Handy–Bessis bounds for a linear rotor in the potential −3 cos²θ − 3 cos⁶θ, with M = 1

A linear rigid rotor at an angle θ to a field has H = J² + V, with V = −3 cos²θ − 3 cos⁶θ, in units of its rotational constant. Its angular momentum about the field is M = 1, and J is not truncated. Bound the lowest level of this sector, E₀.

Bounds, including derived ones, are rounded outwards (lower ones down, upper ones up). Widths come from the printed numbers.

Let z = cos θ, with a prime for d/dz. The lowest state has no node, so μₜ = ∫zᵗ Gψ dz, with G = (1 − z²)^(1/2), are the moments of a positive measure. For a test function Gh, (H − E)Gh = GR with
  R = (z² − 1)h″ + 4zh′ + (−3z⁶ − 3z² + 2 − E)h.
At E = E₀, ∫GRψ dz = 0. Taking h = zᵗ for even t gives
  −3μₜ₊₆ − 3μₜ₊₂ + [(t + 1)(t + 2) − E]μₜ − t(t − 1)μₜ₋₂ = 0
With μ₀ = 1, in terms of E, μ₂ and μ₄,
  μ₆ = (2 − E − 3μ₂)/3
  μ₈ = (−2 + 12μ₂ − Eμ₂ − 3μ₄)/3
  μ₁₀ = (−2 + E − 9μ₂ + 30μ₄ − Eμ₄)/3
  μ₁₂ = (118 − 58E + E² − 204μ₂ + 6Eμ₂ − 81μ₄)/9
  μ₁₄ = (−286 + 55E + 1275μ₂ − 102Eμ₂ + E²μ₂ − 360μ₄ + 6Eμ₄)/9

Their Hankel matrix must be positive, also when weighted by 1 − z². For instance,
  μ₂μ₆ − μ₄² = (2μ₂ − Eμ₂ − 3μ₂² − 3μ₄²)/3 ≥ 0
  μ₄μ₈ − μ₆² = (−4 + 4E − E² + 12μ₂ − 6Eμ₂ − 6μ₄ − 9μ₂² + 36μ₂μ₄ − 3Eμ₂μ₄ − 9μ₄²)/9 ≥ 0
Where that fails, some h has R > 0, which the integral above forbids at E₀. At E = 0.9,
  h = z⁴ + z² + 2.7
  h′ = 4z³ + 2z
  h″ = 12z² + 2
  R = −3z¹⁰ − 3z⁸ − 11.1z⁶ + 26.1z⁴ − 9z² + 0.97
R is positive for −1 < z < 1, with minimum 0.12 at z ≈ ±0.448. As h > 0 too, the local energy E + R/h exceeds E, and E₀ > 0.9 (Barta).
At E = 1.13,
  h = z⁶ + 0.8z⁴ + 3z² + 6.94
  h′ = 6z⁵ + 3.2z³ + 6z
  h″ = 30z⁴ + 9.6z² + 6
  R = −3z¹² − 2.4z¹⁰ − 12z⁸ + 31.65z⁶ − 15.904z⁴ + 2.19z² + 0.0378
R is positive for −1 < z < 1, with minimum 0.010 at z ≈ ±0.568. Also h > 0, so E₀ > 1.13.
At E = 2.4,
  h = −1
  h′ = 0
  h″ = 0
  R = 3z⁶ + 3z² + 0.4
R is positive for −1 < z < 1, term by term. Here h < 0, so the local energy E + R/h is below E, and E₀ < 2.4.
At E = 1.25,
  h = −z⁴ − 2z² − 5.2
  h′ = −4z³ − 4z
  h″ = −12z² − 4
  R = 3z¹⁰ + 6z⁸ + 18.6z⁶ − 22.75z⁴ + 6.1z² + 0.1
R is positive for −1 < z < 1, with minimum 0.10 at z = 0. Here h < 0, so the local energy E + R/h is below E, and E₀ < 1.25.
The table has the best bounds found as more moments are used, each with an exactly checked h. Diagonalization guides the search for E. The interval's width is relative to the first excitation energy in this sector, E₁ − E₀ ≈ 2.99.

moments up to | largest parity block | E₀ | width | seconds
z⁶ | 2 | [−4.1, 2.1] | 2.1 | 0.04
z⁸ | 3 | [−0.1, 1.38] | 0.49 | 0.05
z¹⁰ | 3 | [0.97, 1.23] | 0.087 | 0.04
z¹² | 4 | [1.135, 1.163] | 0.0094 | 0.05
z¹⁴ | 4 | [1.1518, 1.1546] | 9.4×10⁻⁴ | 0.05
z¹⁶ | 5 | [1.15336, 1.15364] | 9.4×10⁻⁵ | 0.04
z²⁰ | 6 | [1.1535306, 1.1535321] | 5.0×10⁻⁷ | 0.04
z²⁴ | 7 | [1.15353143, 1.15353144] | 3.3×10⁻⁹ | 0.06

With moments up to z¹⁰: without the matrix weighted by 1 − z², only E₀ ≤ 1.23 is found.

E₀ is concave in the coefficient of z⁶ in V, with slope ⟨z⁶⟩. The same method gives E₀ ≥ 1.078739 at −4 and E₀ ≥ 1.2243711 at −2. The chords to E₀ ≤ 1.15353144 at −3 put ⟨z⁶⟩ in [0.0708, 0.0748], and diagonalization gives 0.0728.

Perturbation theory about the free rotor multiplies its lowest state by 1 + h₁ + h₂ + …, with
  h₁ = (468z² + 75z⁴ + 70z⁶)/1260
  h₂ = (2102535936z² + 2848328400z⁴ + 957901000z⁶ + 806798475z⁸ + 110311740z¹⁰ + 44144100z¹²)/47675628000
Its partial sums, of the terms as rounded, compare with the best bounds on E₀ as follows.

order | energy term | sum | (sum − nearer bound)/(E₁ − E₀)
0 and 1 | 44/35 ≈ 1.25714286 | 1.25714286 | 0.035
2 | ≈ −0.08820171 | 1.16894115 | 0.0052
3 | ≈ −0.01355535 | 1.15538580 | 6.2×10⁻⁴
4 | ≈ −0.00174804 | 1.15363776 | 3.6×10⁻⁵
5 | ≈ −0.00012924 | 1.15350852 | −7.7×10⁻⁶
6 | ≈ 0.00001368 | 1.15352220 | −3.1×10⁻⁶

Let E* be the lowest level for M = 2. With test functions (1 − z²) h,
  R = (z² − 1)h″ + 6zh′ + (−3z⁶ − 3z² + 6 − E)h
  −3μₜ₊₆ − 3μₜ₊₂ + [(t + 2)(t + 3) − E]μₜ − t(t − 1)μₜ₋₂ = 0
  μ₆ = (6 − E − 3μ₂)/3
  μ₈ = (−2 + 20μ₂ − Eμ₂ − 3μ₄)/3
  μ₁₀ = (−6 + E − 9μ₂ + 42μ₄ − Eμ₄)/3
At E = 5.34,
  h = z⁴ + 1.5z² + 5
  h′ = 4z³ + 3z
  h″ = 12z² + 3
  R = −3z¹⁰ − 4.5z⁸ − 18z⁶ + 32.16z⁴ − 5.01z² + 0.3
R is positive for −1 < z < 1, with minimum 0.095 at z ≈ ±0.290. Also h > 0, so E* > 5.34.
At E = 5.6,
  h = −z² − 4
  h′ = −2z
  h″ = −2
  R = 3z⁸ + 12z⁶ + 3z⁴ − 2.4z² + 0.4
R is positive for −1 < z < 1, with minimum 0.14 at z ≈ ±0.429. Here h < 0, so the local energy E + R/h is below E, and E* < 5.6.
Moments up to z²⁴ put E* in [5.47279330, 5.47279331], and E* − E₀ in [4.31926186, 4.31926188].